Raising a lower bound a few operators at a time: 6 electrons in 5 orbitals of [O=CH···H···NO]⁻ with H1 2.39 Å from C and 1.07 Å from N

The reacting complex [O=CH···H···NO]⁻, with H1 2.39 Å from C and 1.07 Å from N, in a straight line. Bond lengths in Å: C–O3 1.19. We keep 6 electrons in 5 atom-centred combinations of RHF/6-31G* orbitals, and freeze the other 26. They are 1 = s(H1), 2 = sp(N→H1), 3 = p(C), 4 = p(O3), 5 = sp(C).

Let a_p and b_p remove an up and a down electron from orbital p, and E_pq = a_p†a_q + b_p†b_q. Then H = Σ h_pq E_pq + ½ Σ (pq|rs) (E_pq E_rs − δ_qr E_ps) is defined by these rounded integrals, with h_pq = h_qp and (pq|rs) = (qp|rs) = (rs|pq). Any others are set to zero. That can drop small repulsion integrals, apart from their mean field, which we add to h. With that and the rounding, this H is only a model of the active space. Energies are in millihartree.
h11 = −1709, h22 = −1910, h33 = −1761, h44 = −1734, h55 = −1953, h12 = −441, h15 = −72, h25 = 39, h34 = −152
(11|11) = 769, (11|22) = 515, (11|33) = 226, (11|44) = 172, (11|55) = 295, (22|22) = 952, (22|33) = 166, (22|44) = 135, (22|55) = 204, (33|33) = 625, (33|44) = 380, (33|55) = 540, (44|44) = 805, (44|55) = 316, (55|55) = 647
(12|12) = 17, (15|15) = 7, (34|34) = 7, (35|35) = 71, (45|45) = 2
(11|12) = 38, (11|15) = −28, (11|25) = −10, (11|34) = −3, (22|12) = 12, (22|15) = −24, (22|25) = 6, (33|12) = −3, (33|15) = −5, (33|25) = 10, (33|34) = −6, (44|12) = −3, (44|15) = −3, (44|25) = 4, (44|34) = −15, (55|12) = −4, (55|25) = 10, (55|34) = −14
(12|15) = −5, (12|25) = −2, (35|45) = −7

E₀ is the lowest energy of this finite-basis H for 6 electrons with total spin 0. ⟨H⟩ is linear in the moments γ_pq = ⟨E_pq⟩ and Γ(pq|rs) = ⟨E_pq E_rs⟩ − δ_qr γ_ps, the spin-free one- and two-electron reduced density matrices (RDMs). As H is real, we can take the state to be real, with γ_pq = γ_qp and Γ(pq|rs) = Γ(rs|pq) = Γ(qp|sr). Minimizing ⟨H⟩ over all values of the moments that meet a chosen set of necessary conditions is a semidefinite program, and gives a lower bound (the variational 2-RDM method, or bootstrap).

Our operators are the excitations E_pq, the triplet excitations M_pq = √6 b_p†a_q, the singlet pairs S_pq = b_q a_p + b_p a_q, the triplet pairs T_pq = √6 a_q a_p, the hole pairs S† and T†, and c_p = √2 a_p and c†. The square roots only clear fractions. Averaging a state over all directions of its spin leaves γ and Γ unchanged, so we always do so, for trial states too. Then γ and Γ determine the averages of our operators' products. Normal ordering gives
⟨E_pq†E_rs⟩ = δ_pr γ_qs + Γ(qp|rs)
⟨M_pq†M_rs⟩ = 3δ_pr γ_qs − Γ(qp|rs) − 2Γ(qs|rp)
⟨S_pq†S_rs⟩ = Γ(pr|qs) + Γ(ps|qr)
⟨T_pq†T_rs⟩ = Γ(pr|qs) − Γ(ps|qr)
⟨c_p†c_q⟩ = γ_pq
For holes, replace γ_pq by 2δ_pq − γ_pq, and add 2δ_pq w_rs + 2δ_rs w_pq − δ_ps w_rq − δ_rq w_ps to each Γ(pq|rs), where w = δ − γ.

The N-representability conditions that we impose are:
- Sum rules, two for the number of electrons and one for the total spin: Σ γ_pp = 6, Σ_r Γ(pq|rr) = 5γ_pq and Σ_r Γ(pr|rq) = −γ_pq.
- Box bounds: 0 ≤ γ_pp ≤ 2, 0 ≤ Γ(pp|qq) ≤ 4, and any other γ is within ±1 and Γ within ±2.
- ⟨A†A⟩ ≥ 0 for each single operator A above.
- The square O†O has ⟨O†O⟩ ≥ 0 for every real combination O of the operators in a chosen basis, so that their moment matrix ⟨A†B⟩ is positive semidefinite. It has a block for each type of operator, and the constant 1 counts as type E. Complete blocks give the P (S, T), Q (S†, T†) and G (E, M) conditions.

This H is small enough to diagonalize, so we do that first. To make a trial state, we take the main kets of the exact lowest state, and optimize and round their amplitudes. This trial state, which we don't normalize, gives an upper bound. In its kets, pq creates the singlet pair a_p†b_q† + a_q†b_p†, and pp creates a_p†b_p†.
ψ = 200|22 44 55⟩ + 165|12 44 55⟩ + 160|22 34 55⟩ + 130|12 34 55⟩ + 91|11 44 55⟩ + 71|11 34 55⟩ + 59|22 33 55⟩ + 54|15 22 44⟩ + 52|15 22 34⟩ + 48|12 33 55⟩ − 41|11 25 44⟩ − 38|11 25 34⟩ + 26|11 33 55⟩ + 21|15 22 33⟩ − 21|22 33 44⟩ − 18|12 33 44⟩ − 15|11 25 33⟩ + 10|11 22 34⟩ − 10|11 33 44⟩ + 9|11 22 44⟩ + 4|11 22 33⟩ + 3|14 22 35⟩
Its energy is U ≈ −7271.561, and its correlation energy, counted from the determinant of its most occupied natural orbitals, is 40. The orbitals hold 0.75, 1.35, 0.62, 1.38 and 1.89 electrons, each rounded separately. By the gap we mean U minus the lower bound, and by a gain or loss a rise or fall of the lower bound. We also solve with complete blocks beforehand, and use that bound and E₀ to judge our progress and decide when to stop.

We start with an empty basis. The bound is then −9104.

At each step we look for single operators or small groups that would rule out the current minimizer, and shortlist them, mainly by cheap estimates that use ψ. We try each candidate by solving again, and keep the one that raises the bound most per operator. Those that we show or work through are picked afterwards: the winner, and a sample that favours large gains and violations. Choices are made before rounding, and ties or very near ties are broken arbitrarily. Gains, losses and computed bounds follow from the rounded gaps, so a very small gain or loss shows as zero. Moments, matrix entries, weights and other diagnostics are each rounded from unrounded values, so they can disagree in the last digits, or show as zero when small. Numbers are computed in floating point unless they are called proved. Proved bounds are rounded outwards, and the windows between them come from the printed numbers, as do percentages. By the minimizer we mean the optimal moments, taken near their analytic centre if they aren't unique.

In tables, O combines the new operators, and perhaps some already in the basis, so that its square has a negative average at the minimizer.

Steps 1 to 12, showing only what we keep:
step | gap | add | O | ⟨O†O⟩ | in ψ | gain
1 | 1832 | S11†, S12†, S15†, S22† | S11† + S12† − 0.9 S15† + 0.7 S22† | −35 | 0.8 | 425
2 | 1407 | S12, S22 | S12 − S22 | −4.0 | 0.22 | 434
3 | 973 | S11 | S11 − 0.8 S12 | −2.5 | 0.12 | 140
4 | 833 | S15 | S11 − S15 | −3.7 | 0.64 | 146
5 | 687 | E35, E53 | E53 + 0.9 E35 | −2.4 | 1.0 | 94
6 | 593 | S25† | S25† − 0.8 S11† | −5.4 | 0.48 | 41
7 | 552 | S25 | S25 + 0.9 S22 − 0.8 S12 | −3.8 | 0.74 | 74
8 | 478 | S55† | S15† + S55† | −10 | 0.1 | 44
9 | 434 | S33† | S33† + S55† | −3.4 | 1.4 | 47
10 | 387 | E54 | E53 − E54 | −5.2 | 0.03 | 30
11 | 357 | T12†, T15†, T25† | T12† − 0.9 T15† + 0.4 T25† | −11 | <0.1 | 86
12 | 271.4 | S55 | S15 − 0.7 S25 − 0.7 S55 | −1.6 | 0.64 | 31.6

The dual solution is a certificate: it writes ⟨H⟩ as the bound plus nonnegative terms, such as weighted squares. A term's slack is its value in ψ, so the slacks add up to the gap and show where the bound, or ψ, falls short. In a tight certificate, an operator's square can therefore have a large weight only if the operator nearly annihilates ψ. A certificate's split into squares isn't unique, so squares that we quote in different places can come from different splits.

Step 13. The gap is 239.8. We try 22 candidates, and show 8.
(a) The minimizer has Γ(45|45) = −2 (−0.02 in ψ; coefficient 2 in ⟨H⟩, counting every term with this moment), γ44 = 1.50, γ55 = 1.63, Γ(44|44) = 1.01 and Γ(55|55) = 1.33. For O = S44† + S55†,
⟨O†O⟩ = [4 − 4γ44 + 2Γ(44|44)] + [4 − 4γ55 + 2Γ(55|55)] + 4Γ(45|45) = 0.02 + 0.14 − 8.00 = −7.84, against 0.08 in ψ.
Adding S44† would constrain Γ(34|34) and Γ(45|45), whose box-bound terms have slack 16 + 4 = 20. It gains 18.0.
(b) The minimizer has Γ(34|34) = −2 (0.25 in ψ; coefficient 7 in ⟨H⟩), Γ(33|34) = 1.99 (0.20 in ψ; coefficient −12 in ⟨H⟩), Γ(34|44) = 2 (0.67 in ψ; coefficient −30 in ⟨H⟩), Γ(33|33) = 0, Γ(33|44) = 0.90 and Γ(34|43) = 0.29. For O = S33 − 0.9 S34 + 0.8 S44,
⟨O†O⟩ = 2Γ(33|33) + 0.81[Γ(33|44) + Γ(34|43)] + 1.28Γ(44|44) − 3.6Γ(33|34) + 3.2Γ(34|34) − 2.88Γ(34|44) = 0.00 + 0.96 + 1.29 − 7.16 − 6.40 − 5.76 = −17.07, against 0.3 in ψ.
Adding S33, S34 and S44 would constrain Γ(34|44), Γ(34|34) and Γ(45|45), whose box-bound terms have slack 24 + 16 + 4 = 44. They gain 80.3, and separately they gain 6.8, 0.0 and 1.7.
(c) The minimizer has Γ(22|34) = −2 (1.18 in ψ; coefficient 0 in ⟨H⟩), γ33 = 0.70, γ34 = 1, Γ(22|33) = 1.09, Γ(22|44) = 1.72, Γ(23|32) = −0.40, Γ(23|42) = −2 and Γ(24|42) = −0.86. For O = M23 − 0.9 M24,
⟨O†O⟩ = [3γ33 − 2Γ(22|33) − Γ(23|32)] + 0.81[3γ44 − 2Γ(22|44) − Γ(24|42)] − 1.8[3γ34 − 2Γ(22|34) − Γ(23|42)] = 0.32 + 1.56 − 16.20 = −14.32, against 0.2 in ψ.
Adding M23 and M24 would constrain γ34, Γ(22|34) and Γ(23|42), whose box-bound terms have slack 41 + 19 + 8 = 68. They gain 26.9.
Gains from other candidates: E34, E43 and E44 → 51.5; E43 and E44 → 35.7; M22, M34 and M44 → 44.1; M34 and M44 → 34.7; S34 → 0.0.
We keep S33, S34 and S44. The operator S44 − 1.5 S34 takes an electron from the antibonding combination of p(O3) and p(C), φ4 − 1.5φ3 (where φ_p is orbital p), which holds only 0.05 electrons. So its square averages to only 0.11 in ψ, against 1.7 for S44 alone. The new certificate has S44 in the square of S34 − 0.88 S44 − 0.23 S33 − 0.07 S55, with weight 8.5, and its cross terms with S44 supply all of the coefficient −30 of Γ(34|44) in ⟨H⟩.

Step 14. The gap is 159.5. We try 23 candidates, and show 8.
(a) The minimizer has Γ(25|33) = −2 (−0.17 in ψ; coefficient 20 in ⟨H⟩), γ22 = 1.35, γ33 = 0.84, Γ(25|52) = −1.24 and Γ(33|33) = 0.00. For O = E52 + 0.8 E33,
⟨O†O⟩ = [γ22 + Γ(25|52)] + 0.64[γ33 + Γ(33|33)] + 1.6Γ(25|33) = 0.11 + 0.54 − 3.20 = −2.55, against 0.33 in ψ.
Adding E33 and E52 would constrain Γ(25|33), whose box-bound term has slack 22. They gain 20.1, though neither helps alone.
(b) The minimizer has γ34 = 1 (0.87 in ψ; coefficient −304 in ⟨H⟩) and γ44 = 1.41. For O = c4† + 0.8 c3†,
⟨O†O⟩ = [2 − γ44] + 0.64[2 − γ33] − 1.6γ34 = 0.59 + 0.74 − 1.60 = −0.27, against 0.10 in ψ.
Adding c3† and c4† would constrain γ34, whose box-bound term has slack 37. They gain 25.2.
(c) The minimizer has γ55 = 1.60. For O = E25 + 0.9 E33,
⟨O†O⟩ = [γ55 + Γ(25|52)] + 0.81[γ33 + Γ(33|33)] + 1.8Γ(25|33) = 0.36 + 0.68 − 3.60 = −2.56, against 1.0 in ψ.
Adding E25 and E33 would constrain Γ(25|33), whose box-bound term has slack 22. They gain 17.3, though neither helps alone.
Gains from other candidates: E13 → 0.0; E33 and E51 → 5.0; M23 and M53 → 7.0; M41, M42 and M45 → 5.5; S34† → 8.3.
We keep c3† and c4†. The operator c3† + 1.5 c4† puts an electron into the bonding combination of p(C) and p(O3), φ3 + 1.5φ4, which already holds 1.96 electrons. So its square averages to only 0.14 in ψ, against 1.4 for c3† alone. The new certificate has c3† in the square of c4† + 0.86 c3†, with weight 168, and its cross terms with c3† supply −290 of the coefficient −304 of γ34 in ⟨H⟩.

Step 15. The gap is 134.3. We try 23 candidates, and show 8.
(a) The minimizer has Γ(34|55) = 2 (1.65 in ψ; coefficient −28 in ⟨H⟩), Γ(44|55) = 2.29 (2.62 in ψ), Γ(35|54) = −0.96 (−0.83 in ψ; coefficient −14 in ⟨H⟩), Γ(33|55) = 1.33, Γ(35|53) = −0.67 and Γ(45|54) = −1.13. For O = T35 − 0.8 T45,
⟨O†O⟩ = [Γ(33|55) − Γ(35|53)] + 0.64[Γ(44|55) − Γ(45|54)] − 1.6[Γ(34|55) − Γ(35|54)] = 2.00 + 2.19 − 4.74 = −0.55, against 0.28 in ψ.
Adding T35 and T45 gains 8.1.
(b) The minimizer has Γ(33|44) = 0.87 (0.56 in ψ), Γ(34|44) = 0.51 (0.67 in ψ; coefficient −30 in ⟨H⟩), Γ(34|43) = 0.83 (0.53 in ψ; coefficient 7 in ⟨H⟩), γ33 = 0.86, γ34 = 0.98, γ44 = 1.15 and Γ(44|44) = 0.31. For O = M43 − 0.4 M44,
⟨O†O⟩ = [3γ33 − 2Γ(33|44) − Γ(34|43)] + 0.16[3γ44 − 3Γ(44|44)] − 0.8[3γ34 − 3Γ(34|44)] = 0.01 + 0.40 − 1.13 = −0.72, against 0.002 in ψ.
Adding M43 and M44 gains 20.3.
Gains from other candidates: E22, E33 and E52 → 27.5; E25 and E33 → 14.7; E33, E51 and E52 → 25.4; E33 and E52 → 18.4; M23 and M53 → 11.0; M41, M42 and M45 → 1.8.
We keep M43 and M44. To see why M43 and M44 go together, note that M43|12 33 55⟩ = M44|12 34 55⟩. These kets have amplitudes 48 and 130 in ψ, so they cancel in M43 − 0.37 M44. Its square averages to 0.0005 in ψ, against 0.23 for M43 alone. The new certificate has M44 in the square of M43 − 0.26 M44, with weight 56, and its cross terms with M44 supply −87 of the coefficient −304 of γ34 in ⟨H⟩.

Step 16. The gap is 114.0. We try 29 candidates, and show 9.
Slack in each block or other part of the certificate, leaving out any that rounds to zero: box bounds 47, single operators 37, E 3, M 1, S 14, S† 1, c† 11.
Terms with most slack, taking at most one from each block: 12(2 + Γ(25|33)) has 22; the square of c4† + 0.76 c3† with weight 133 has 11; the square of S44† with weight 67 has 10.
The off-diagonal moments that lower the minimizer's energy most, relative to ψ, are Γ(25|33) = −2 (−0.17 in ψ; coefficient 20 in ⟨H⟩), Γ(15|33) = 2 (0.23 in ψ; coefficient −10 in ⟨H⟩) and γ15 = 0.43 (0.35 in ψ; coefficient −144 in ⟨H⟩).
The minimizer has Γ(45|45) = 0.53 (−0.02 in ψ; coefficient 2 in ⟨H⟩), Γ(35|45) = 0.55 (0.07 in ψ; coefficient −14 in ⟨H⟩), γ55 = 1.65 (1.89 in ψ), γ44 = 1.34, Γ(35|53) = −0.51, Γ(35|54) = −0.68 and Γ(45|54) = −0.94. For O = E54 − 0.9 E45 − 0.7 E35,
⟨O†O⟩ = [γ44 + Γ(45|54)] + 0.81[γ55 + Γ(45|54)] + 0.49[γ55 + Γ(35|53)] − 1.8Γ(45|45) − 1.4Γ(35|45) + 1.26Γ(35|54) = 0.40 + 0.58 + 0.56 − 0.95 − 0.77 − 0.86 = −1.04, against 0.10 in ψ.
Adding E45 gains 1.7.
Other candidates:
add | O | ⟨O†O⟩ | in ψ | gain
E25, E33 | E25 + 0.9 E33 | −2.5 | 1.0 | 16.6
E25, E33, E52 | E33 + 0.8 E52 + 0.7 E25 | −4.8 | 0.66 | 20.3
E33, E52 | E52 + 0.8 E33 | −2.5 | 0.33 | 19.8
M33 | M43 − 0.6 M44 − 0.4 M33 | −0.20 | 0.049 | 1.2
M35, M45 | M45 + 0.7 M35 | −2.0 | 0.19 | 17.8
M41, M42, M45 | M45 − 0.8 M41 + 0.7 M42 | −10 | 1.0 | 5.1
S34† | S33† + 0.8 S34† | −1.4 | 0.21 | 7.2
S44† | S44† − S55† | −2.1 | 0.27 | 3.3
We keep E33 and E52. The new certificate has E33 in the square of E52 + 0.42 E33, with weight 14, and its cross terms with E33 supply 12 of the coefficient 20 of Γ(25|33) in ⟨H⟩.

Step 17. The gap is 94.2. We try 40 candidates, and show 11.
(a) The minimizer has Γ(15|33) = 2 (0.23 in ψ; coefficient −10 in ⟨H⟩), γ33 = 0.85, γ55 = 1.64, Γ(15|51) = −0.30 and Γ(33|33) = 0.01. For O = E33 − 0.9 E15,
⟨O†O⟩ = [γ33 + Γ(33|33)] + 0.81[γ55 + Γ(15|51)] − 1.8Γ(15|33) = 0.86 + 1.09 − 3.60 = −1.65, against 1.3 in ψ.
Adding E15 gains 6.0.
(b) The minimizer has Γ(34|55) = 2 (1.65 in ψ; coefficient −28 in ⟨H⟩), Γ(45|54) = −0.96 (−1.31 in ψ; coefficient 2 in ⟨H⟩), Γ(33|55) = 0.99, Γ(35|53) = −0.49, Γ(35|54) = −0.68 and Γ(44|55) = 2.49. For O = M45 + 0.7 M35,
⟨O†O⟩ = [3γ55 − 2Γ(44|55) − Γ(45|54)] + 0.49[3γ55 − 2Γ(33|55) − Γ(35|53)] − 1.4[2Γ(34|55) + Γ(35|54)] = 0.90 + 1.68 − 4.65 = −2.07, against 0.19 in ψ.
Adding M35 and M45 gains 17.9, though neither helps alone.
(c) The minimizer has Γ(15|44) = −1.11 (0.47 in ψ; coefficient −6 in ⟨H⟩), γ11 = 0.82, γ44 = 1.34, Γ(11|55) = 1.09, Γ(14|45) = −0.20 and Γ(44|44) = 0.68. For O = M51 − 0.6 M44,
⟨O†O⟩ = [3γ11 − 2Γ(11|55) − Γ(15|51)] + 0.36[3γ44 − 3Γ(44|44)] + 1.2[2Γ(14|45) + Γ(15|44)] = 0.58 + 0.71 − 1.81 = −0.52, against 0.70 in ψ.
Adding M51 gains 0.0.
Gains from other candidates: E15 and E44 → 6.4; E22 → 3.2; E44, E51 and E55 → 11.2; E51 → 6.1; M13 and M53 → 1.8; M34 → 3.9; S34† → 6.6; T35 and T45 → 8.0.
We keep M35 and M45. The operator M35 + 1.5 M45 puts an electron into the bonding combination of p(C) and p(O3), φ3 + 1.5φ4, which already holds 1.96 electrons. So its square averages to only 0.40 in ψ, against 3.9 for M35 alone. The new certificate has M35 in the square of M45 + 0.56 M35, with weight 13, and its cross terms with M35 supply all of the coefficient −28 of Γ(34|55) in ⟨H⟩.

If a square averages to −v at the minimizer, forcing it up to zero should raise the bound by about kv²/2, where k is its stiffness. A new operator often gains more than that, since it allows other squares too. One extra solve gives the stiffness of every square: 1/k = gᵀ(∇²Φ)⁻¹g, where g is the gradient of that average with respect to the independent moments, and Φ = −μ Σ log det is the interior-point solver's barrier, summed over the blocks and scalar inequalities, at the central path's point with μ = gap/200. These estimates can be a poor guide, so we leave them out at steps where box bounds account for much of the gap.

Step 18. The gap is 76.3. We try 49 candidates, and show 12.
(a) The minimizer has γ33 = 0.79 (0.62 in ψ), Γ(33|34) = 0.05 (0.20 in ψ; coefficient −12 in ⟨H⟩), γ34 = 0.89, γ44 = 1.34, Γ(33|33) = 0.02, Γ(33|44) = 0.84 and Γ(34|43) = 0.45. For O = S33† + 0.9 S34†,
⟨O†O⟩ = [4 − 4γ33 + 2Γ(33|33)] + 0.81[2 − γ33 − γ44 + Γ(33|44) + Γ(34|43)] + 1.8[2Γ(33|34) − 2γ34] = 0.88 + 0.94 − 3.02 = −1.20, against 0.13 in ψ.
Adding S34† would give the enlarged matrix the lowest eigenvalue −1.2, whose eigenvector's square has stiffness 16, which suggests a gain of 12. It gains 6.9.
(b) The minimizer has Γ(15|33) = 2 (0.23 in ψ; coefficient −10 in ⟨H⟩), γ11 = 0.81 and Γ(15|51) = −0.40. For O = E51 − 0.9 E33,
⟨O†O⟩ = [γ11 + Γ(15|51)] + 0.81[γ33 + Γ(33|33)] − 1.8Γ(15|33) = 0.41 + 0.66 − 3.60 = −2.53, against 0.32 in ψ.
Adding E51 would give eigenvalue −1.4 and stiffness 35, so we expect 34. It gains 6.5.
(c) The minimizer has Γ(45|45) = 0.57 (−0.02 in ψ; coefficient 2 in ⟨H⟩) and Γ(35|45) = 0.56 (0.07 in ψ; coefficient −14 in ⟨H⟩). For A = M54, B = M45 and C = M35,
⟨A†A⟩ = 3γ44 − 2Γ(44|55) − Γ(45|54) = 0
⟨A†B⟩ = −3Γ(45|45) = −1.72, ⟨B†B⟩ = 3γ55 − 2Γ(44|55) − Γ(45|54) = 1.13
⟨A†C⟩ = −3Γ(35|45) = −1.69, ⟨B†C⟩ = −2Γ(34|55) − Γ(35|54) = −2.02, ⟨C†C⟩ = 3γ55 − 2Γ(33|55) − Γ(35|53) = 3.62
So O = A + 0.8B + 0.6C has ⟨O†O⟩ = −4.7, against 0.25 in ψ.
Adding M54 would give eigenvalue −2.4 and stiffness 8.3, so we expect 24. It gains 6.0.
Gains from other candidates: E15 → 6.1; E15, E44 and E51 → 6.9; M15 → 0.0; M41 → 2.3; M51 → 0.0; M53 → 5.3; S44† → 6.1; T14† and T45† → 0.0; T23† and T24† → 1.0.
We keep S34†, which puts a singlet pair into p(C) and p(O3). The operator S34† + 0.7 S33† puts an electron into the bonding combination of p(O3) and p(C), φ4 + 0.7φ3, which already holds 1.95 electrons. So its square averages to only 0.021 in ψ, against 1.1 for S34† alone. The new certificate has S34† in the square of S34† + 0.8 S33† − 0.47 S55† − 0.31 S15† + …, with weight 4.1, and its cross terms with S34† supply −7.8 of the coefficient −14 of Γ(35|45) in ⟨H⟩.

Step 19. The gap is 69.4. We try 40 candidates, and show 10.
Slack by part: box bounds 15, single operators 33, E 2, M 2, S 11, S† 2, c† 4.
Terms with most slack: the square of T35† with weight 46 has 9; the square of S44† with weight 54 has 8; 6.0(2 − Γ(11|34)) has 8.
Off the diagonal, the energy is lowered most by Γ(15|33) = 2 (0.23 in ψ; coefficient −10 in ⟨H⟩), γ15 = 0.43 (0.35 in ψ; coefficient −144 in ⟨H⟩), γ34 = 0.904 (0.873 in ψ; coefficient −304 in ⟨H⟩) and Γ(11|34) = 2 (0.66 in ψ; coefficient −6 in ⟨H⟩).
add | lowest eigenvector of the enlarged matrix | eigenvalue −v | eigenvector's square in ψ | k | kv²/2 | gain
E15 | 0.7 E33 − 0.6 E15 + 0.2 E52 | −1.0 | 0.65 | 43 | 22 | 6.0
E21 | 0.7 E52 + 0.6 E33 − 0.3 E21 | −0.091 | 0.14 | 3.8 | <0.1 | 0.0
E51 | 0.7 E51 − 0.7 E33 − 0.1 E52 | −1.4 | 0.16 | 38 | 37 | 6.6
M22 | 0.9 M43 − 0.4 M22 − 0.3 M44 | −0.37 | 0.25 | 0.21 | <0.1 | 0.0
M31 | 0.6 M45 + 0.6 M35 + 0.6 M31 | −0.86 | 0.87 | 0.072 | <0.1 | 0.0
M33 | 0.9 M43 + 0.4 M33 + … | −0.12 | 0.014 | 86 | 0.6 | 4.2
M41 | 0.7 M41 − 0.7 M45 − 0.2 M35 | −3.3 | 0.43 | 0.20 | 1.1 | 2.5
M54 | 0.7 M54 + 0.6 M45 + 0.4 M35 | −0.40 | 0.13 | 14 | 1.1 | 1.2
S44† | 0.8 S44† − 0.5 S55† − 0.3 S33† − 0.1 S15† + … | −0.46 | 0.012 | 33 | 3.5 | 12.8
T23†, T24† | 0.8 T24† + 0.6 T23† | −1.5 | 0.04 | 0.46 | 0.5 | 2.2
We keep S44†, which puts a singlet pair into p(O3). Note that S44†|12 33 55⟩ = S33†|12 44 55⟩. These kets have amplitudes 48 and 165 in ψ, so they cancel in S44† − 0.29 S33†. Its square averages to 0.0012 in ψ, against 0.15 for S44† alone. The new certificate has S44† in the square of S44† − 0.17 S33† + 0.14 S34† − 0.09 S55† + …, with weight 51.

Step 20. The gap is 56.6. We try 39 candidates, and show 9.
(a) The minimizer has Γ(33|44) = 0.79 (0.56 in ψ), Γ(34|44) = 0.703 (0.671 in ψ; coefficient −30 in ⟨H⟩), γ44 = 1.38, Γ(34|43) = 0.45 and Γ(44|44) = 0.82. For O = M44 + 0.9 M34,
⟨O†O⟩ = [3γ44 − 3Γ(44|44)] + 0.81[3γ44 − 2Γ(33|44) − Γ(34|43)] − 5.4Γ(34|44) = 1.68 + 1.71 − 3.80 = −0.41, against 0.028 in ψ.
Adding M34 gains 3.5.
(b) The minimizer has Γ(22|34) = 0.00 (1.18 in ψ; coefficient 0 in ⟨H⟩), γ22 = 1.37, γ33 = 0.73, Γ(22|22) = 0.88 and Γ(23|42) = −0.47. For O = M43 − 0.5 M22,
⟨O†O⟩ = [3γ33 − 2Γ(33|44) − Γ(34|43)] + 0.25[3γ22 − 3Γ(22|22)] + [Γ(22|34) + 2Γ(23|42)] = 0.16 + 0.37 − 0.94 = −0.41, against 0.61 in ψ.
Adding M22 gains 0.0.
(c) The minimizer has Γ(15|33) = 2 (0.23 in ψ; coefficient −10 in ⟨H⟩), γ55 = 1.73, Γ(15|51) = −0.35 and Γ(33|33) = 0.27. For O = E33 − 0.9 E15,
⟨O†O⟩ = [γ33 + Γ(33|33)] + 0.81[γ55 + Γ(15|51)] − 1.8Γ(15|33) = 1.00 + 1.12 − 3.60 = −1.48, against 1.3 in ψ.
Adding E15 gains 5.9.
Gains from other candidates: E21 → 0.0; E22 → 0.9; E51 → 6.2; M41 → 2.1; M51 → 0.0; T23† and T24† → 2.2.
We keep E51, which moves an electron from s(H1) to sp(C).

Step 21. The gap is 50.4. We try 38 candidates, and show 10.
Slack by part: box bounds 8, single operators 25, E 2, M 3, S 9, S† 1, c† 2.
Terms with most slack: the square of T35† with weight 46 has 9; 6.0(2 − Γ(11|34)) has 8; the square of T24† with weight 11 has 7.
(a) The minimizer has Γ(15|51) = −0.34 (−0.59 in ψ; coefficient 7 in ⟨H⟩), Γ(15|52) = −1.07 (−0.93 in ψ; coefficient 0 in ⟨H⟩), Γ(11|55) = 1.20 (1.36 in ψ), Γ(12|55) = 1.77, Γ(22|55) = 2.44 and Γ(25|52) = −1.19. For O = T15 − 0.7 T25,
⟨O†O⟩ = [Γ(11|55) − Γ(15|51)] + 0.49[Γ(22|55) − Γ(25|52)] − 1.4[Γ(12|55) − Γ(15|52)] = 1.54 + 1.78 − 3.98 = −0.66, against 0.063 in ψ.
Adding T15 and T25 would give eigenvalue −0.44 and stiffness 33, so we expect 3.2. They gain 3.1.
(b) The minimizer has Γ(11|34) = 2 (0.66 in ψ; coefficient −6 in ⟨H⟩), Γ(33|44) = 0.81 (0.56 in ψ), γ11 = 0.78, γ33 = 0.75, Γ(11|11) = 0.26, Γ(13|41) = −0.47 and Γ(34|43) = 0.45. For O = M43 + 0.5 M11,
⟨O†O⟩ = [3γ33 − 2Γ(33|44) − Γ(34|43)] + 0.25[3γ11 − 3Γ(11|11)] − [Γ(11|34) + 2Γ(13|41)] = 0.18 + 0.39 − 1.06 = −0.49, against 0.63 in ψ.
Adding M11 would give eigenvalue −0.54 and stiffness 0.12, so we expect less than 0.1. It gains 0.0. The new minimizer satisfies this square mainly by moving Γ(13|41) from −0.47 to −1.03.
(c) The minimizer has Γ(33|33) = 0.28 (0.08 in ψ), γ44 = 1.37 and Γ(44|44) = 0.81. For O = M33 + 0.9 M44,
⟨O†O⟩ = [3γ33 − 3Γ(33|33)] + 0.81[3γ44 − 3Γ(44|44)] − 1.8[Γ(33|44) + 2Γ(34|43)] = 1.41 + 1.36 − 3.08 = −0.31, against 0.017 in ψ.
Adding M33 would give eigenvalue −0.23 and stiffness 210, so we expect 5.6. It gains 4.7.
Gains from other candidates: E12 → 1.0; E25 → 0.7; E34 → 0.0; M31 and M41 → 2.8; M34 → 4.4; M55 → 0.0; c1†, c2† and c5† → 2.6.
We keep M33, which flips the spin in p(C). The sum M33 + M44 is √6 times the spin-lowering operator of p(C) and p(O3) together, whose spins largely cancel: its square averages to 0.001 in ψ, against 1.6 for M33 alone. The new certificate has M33 in the square of M33 + 0.77 M44 + 0.66 M43, with weight 56.

Step 22. The gap is 45.7. We try 40 candidates, and show 8.
Off the diagonal, the energy is lowered most by γ15 = 0.45 (0.35 in ψ; coefficient −144 in ⟨H⟩), Γ(11|34) = 2 (0.66 in ψ; coefficient −6 in ⟨H⟩), Γ(15|22) = 0.73 (0.57 in ψ; coefficient −48 in ⟨H⟩) and γ25 = −0.32 (−0.25 in ψ; coefficient 78 in ⟨H⟩).
add | eigenvector | −v | in ψ | k | kv²/2 | gain
E11, E34, E43 | 0.7 E11 − 0.5 E43 − 0.4 E34 + 0.2 E52 + … | −1.6 | 0.32 | 1.4 | 1.8 | 7.8
E11, E43 | 0.7 E11 − 0.7 E43 + 0.2 E52 − 0.08 E51 + … | −1.0 | 0.35 | 1.0 | 0.5 | 6.4
E22 | 0.7 E33 + 0.5 E52 − 0.4 E22 + 0.3 E51 | −0.17 | 0.18 | 79 | 1.1 | 1.7
E45 | 0.8 E45 + 0.5 E35 − 0.2 E54 − 0.08 E53 | −0.074 | 0.038 | 110 | 0.3 | 1.9
M23, M24 | 0.8 M23 − 0.6 M24 + … | −2.5 | 0.06 | 0.28 | 0.9 | 4.6
M31, M41 | 0.7 M41 + 0.6 M31 − 0.2 M45 − 0.1 M35 | −2.6 | 0.08 | 0.14 | 0.5 | 3.1
M41 | 0.8 M45 + 0.4 M35 − 0.4 M41 | −0.13 | 0.20 | 0.13 | <0.1 | 0.0
T23†, T24† | 0.8 T24† + 0.6 T23† | −1.6 | 0.04 | 0.30 | 0.4 | 3.1
We keep E11 and E43. Note that E11|12 44 55⟩ = 0.5 E43|12 34 55⟩. These kets have amplitudes 165 and 130 in ψ, so they cancel in E11 − 0.63 E43. Its square averages to 0.60 in ψ, against 1.0 for E11 alone. The new certificate has E43 in the square of E11 − 0.88 E43 − 0.26 E33, with weight 3.4, and its cross terms with E43 supply all of the coefficient −6 of Γ(11|34) in ⟨H⟩.

Step 23. The gap is 39.3. We try 37 candidates, and show 7.
(a) The minimizer has Γ(22|33) = 1.28 (0.85 in ψ) and Γ(25|33) = −0.30 (−0.17 in ψ; coefficient 20 in ⟨H⟩). For A = E33, B = E52, C = E22 and D = E43,
⟨A†A⟩ = γ33 + Γ(33|33) = 0.73
⟨A†B⟩ = Γ(25|33) = −0.30, ⟨B†B⟩ = γ22 + Γ(25|52) = 0.23
⟨A†C⟩ = Γ(22|33) = 1.28, ⟨B†C⟩ = Γ(22|25) = −0.24, ⟨C†C⟩ = γ22 + Γ(22|22) = 2.22
⟨A†D⟩ = Γ(33|34) = 0.20, ⟨B†D⟩ = Γ(25|43) = −0.40, ⟨C†D⟩ = Γ(22|34) = 0.74, ⟨D†D⟩ = γ33 + Γ(34|43) = 1.20
So O = A + 0.8B − 0.6C + 0.4D has ⟨O†O⟩ = −0.37, against 0.13 in ψ.
Adding E22 would give eigenvalue −0.20 and stiffness 95, so we expect 1.9. It gains 6.3.
(b) The minimizer has Γ(12|33) = 0.854 (0.55 in ψ; coefficient −6 in ⟨H⟩), Γ(25|33) = −0.304 (−0.17 in ψ; coefficient 20 in ⟨H⟩), γ11 = 0.81, γ22 = 1.37, γ33 = 0.65, Γ(12|21) = 0.27, Γ(12|52) = −0.12, Γ(25|52) = −1.13 and Γ(33|33) = 0.08. For O = E33 + 0.8 E52 − 0.7 E21,
⟨O†O⟩ = [γ33 + Γ(33|33)] + 0.64[γ22 + Γ(25|52)] + 0.49[γ11 + Γ(12|21)] + 1.6Γ(25|33) − 1.4Γ(12|33) − 1.12Γ(12|52) = 0.730 + 0.154 + 0.529 − 0.486 − 1.196 + 0.134 = −0.135, against 0.42 in ψ.
Adding E21 would give eigenvalue −0.13 and stiffness 0.68, so we expect less than 0.1. It gains 0.0. The new minimizer satisfies this square mainly by moving Γ(12|33) from 0.85 to 0.50.
Gains from other candidates: E12 → 0.0; E14 → 0.0; M13, M23 and M24 → 0.0; M32 → 0.0; M54 → 1.1.
We keep E22, which counts the electrons in sp(N→H1). The sum E11 + E22 counts the electrons in s(H1) and sp(N→H1) together, and that number fluctuates much less than its parts: its variance is 0.093 in ψ, against 0.37 for E22 alone. The new certificate has E22 in the square of E33 − 0.59 E22 + 0.57 E43 − 0.4 E11 + …, with weight 60.

Steps 24 to 26, showing only what we keep:
step | gap | add | O | ⟨O†O⟩ | in ψ | gain
24 | 33.0 | E34, E55 | E33 − 0.9 E22 − 0.6 E34 + 0.6 E55 | −1.1 | 0.43 | 17.4
25 | 15.58 | E25 | E43 − E55 + 0.7 E25 + 0.6 E22 + 0.5 E34 | −0.34 | 0.32 | 4.54
26 | 11.04 | 1 | E33 + 0.7 E43 + 0.2 E25 − 0.13 E34 − 1.1 | −0.0094 | 0.022 | 3.23

Step 27. The gap is 7.81. We try 46 candidates, and show 4.
Slack by part: E 4.5, M 0.1, S 2.0, S† 1.2.
Terms with most slack: the square of E53 − 0.1 E54 + 0.1 E35 with weight 69 has 2.0; the square of S15 − 0.93 S12 + 0.74 S22 − 0.41 S25 + … with weight 62 has 1.7; the square of S15† + S11† − 0.94 S25† − 0.37 S22† + … with weight 36 has 0.7.
Off the diagonal, the energy is lowered most by Γ(35|53) = −0.62 (−0.58 in ψ; coefficient 71 in ⟨H⟩), Γ(35|35) = −0.114 (−0.082 in ψ; coefficient 71 in ⟨H⟩), γ15 = 0.365 (0.351 in ψ; coefficient −144 in ⟨H⟩) and Γ(12|33) = 0.88 (0.55 in ψ; coefficient −6 in ⟨H⟩).
Gains from some candidates: E15 → 0.20; E21 → 0.01; E45 → 0.23; T13 and T23 → 0.00.
A larger group can help where its members can't. So when progress is slow, we may also add many of a block's operators at once, and repeatedly drop those that the certificate needs least. Of the groups along the way that are small enough for one step (never over 14) and keep over 15% of the gain that the pruning starts with, we take the one that gains most per operator. Blocks that are hardly violated or lack fewer than four operators are left out. A dash means that the operators added gain too little to be worth pruning, or that pruning left no such group.
block | lowest eigenvalue if complete | missing operators | gain from all | group left by pruning | its gain | per operator
E | −1.2 | 13 | 3.27 | E12, E15, E21, E44, E45 | 1.83 | 0.37
M | −1.3 | 20 | 5.00 | M11, M13, M14, M15, M22, M31, M34, M41, M53, M54 | 3.95 | 0.40
S | −0.51 | 6 | 0.00 | – | – | –
S† | −0.47 | 6 | 2.11 | S13†, S14†, S23†, S24†, S35†, S45† | 2.11 | 0.35
T | −1.2 | 10 | 0.00 | – | – | –
T† | −1.3 | 7 | 0.76 | T13†, T14†, T23†, T24†, T35†, T45† | 0.76 | 0.13
We keep M11, M13, M14, M15, M22, M31, M34, M41, M53 and M54.

With 51 operators added, the bound is −7275.42 and the gap is 3.86. We stop here to keep the program small.

To judge what completing one block would gain, we can add up kv²/2 over the negative eigenvectors that it would have at the last minimizer:
block | lowest eigenvalue | Σ kv²/2 | gain
E | −1.1 | 0.01 | 1.16
M | −1.3 | 0.01 | 1.05
S | −0.43 | <0.01 | 0.00
S† | −0.45 | <0.01 | 1.11
T | −1.2 | 0.01 | 0.03
T† | −1.3 | 0.01 | 0.98
Completing every block, which gives all of P, Q and G, would leave a gap of 1.171. Adding the T1 and T2 conditions as well, ⟨O†O + OO†⟩ ≥ 0 for every cubic O, would leave 0.128.

To see which of the first 18 choices still matter, we take each out of the final basis in turn:
operators | gain when added | loss if removed now
S11†, S12†, S15†, S22† | 425 | 355
S12, S22 | 434 | 217.9
S11 | 140 | 137.8
S15 | 146 | 3.82
E35, E53 | 94 | 0.02
S25† | 41 | 0.85
S25 | 74 | 1.42
S55† | 44 | 8.68
S33† | 47 | 3.19
E54 | 30 | 0.02
T12†, T15†, T25† | 86 | 0.04
S55 | 31.6 | 0.82
S33, S34, S44 | 80.3 | 0.60
c3†, c4† | 25.2 | 0.00
M43, M44 | 20.3 | 4.13
E33, E52 | 19.8 | 37.9
M35, M45 | 17.9 | 1.74
S34† | 6.9 | 1.60

Call an orbital full if it holds over 1.5 electrons in ψ, empty if under 0.5, and otherwise half-full. This is what the bound loses when a whole class of operators is taken out of the basis, leaving aside the constant and any linear operators:
block | takes electrons from | puts them into | operators | loss
E | half-full | half-full | 5 | 38.9
E | full | half-full | 2 | 0.70
E | half-full | full | 4 | 2.81
E | full | full | 1 | 1.80
M | half-full | half-full | 10 | 29.3
M | full | half-full | 3 | 2.98
M | half-full | full | 2 | 1.95
S | half-full, half-full | – | 6 | 239.5
S | full, half-full | – | 2 | 4.62
S | full, full | – | 1 | 0.82
S† | – | half-full, half-full | 6 | 357
S† | – | full, half-full | 2 | 7.25
S† | – | full, full | 1 | 8.68
T† | – | half-full, half-full | 1 | 0.04
T† | – | full, half-full | 2 | 0.04

The sum-of-squares certificate for the conditions that we chose, rounded to rational numbers and verified in exact arithmetic, proves E₀ ≥ −7275.42. These are some of its main squares:
weight | operator | slack
246 | S22† + 0.39 S12† − 0.14 S11† + 0.04 S55† + … | 0.01
208 | E33 + 0.62 E55 + 0.56 E43 − 2.79 + … | 0.67
174 | S12† + 0.83 S11† − 0.11 S25† − 0.06 S15† + … | 0.02
171 | S12 − 0.65 S11 − 0.52 S22 − 0.09 S25 + … | 0.50
83 | M33 + 0.6 M22 + 0.6 M11 + 0.56 M43 + … | 0.35
44 | M22 + 0.99 M11 − 0.43 M43 + 0.34 M44 + … | 0.43

With the trial state, we have proved −7275.42 ≤ E₀ ≤ −7271.56, a window of 3.86, or 10% of ψ's correlation energy. Our earlier diagonalization gave E₀ ≈ −7271.69, so the lower bound is off by 3.73 and the upper by 0.13.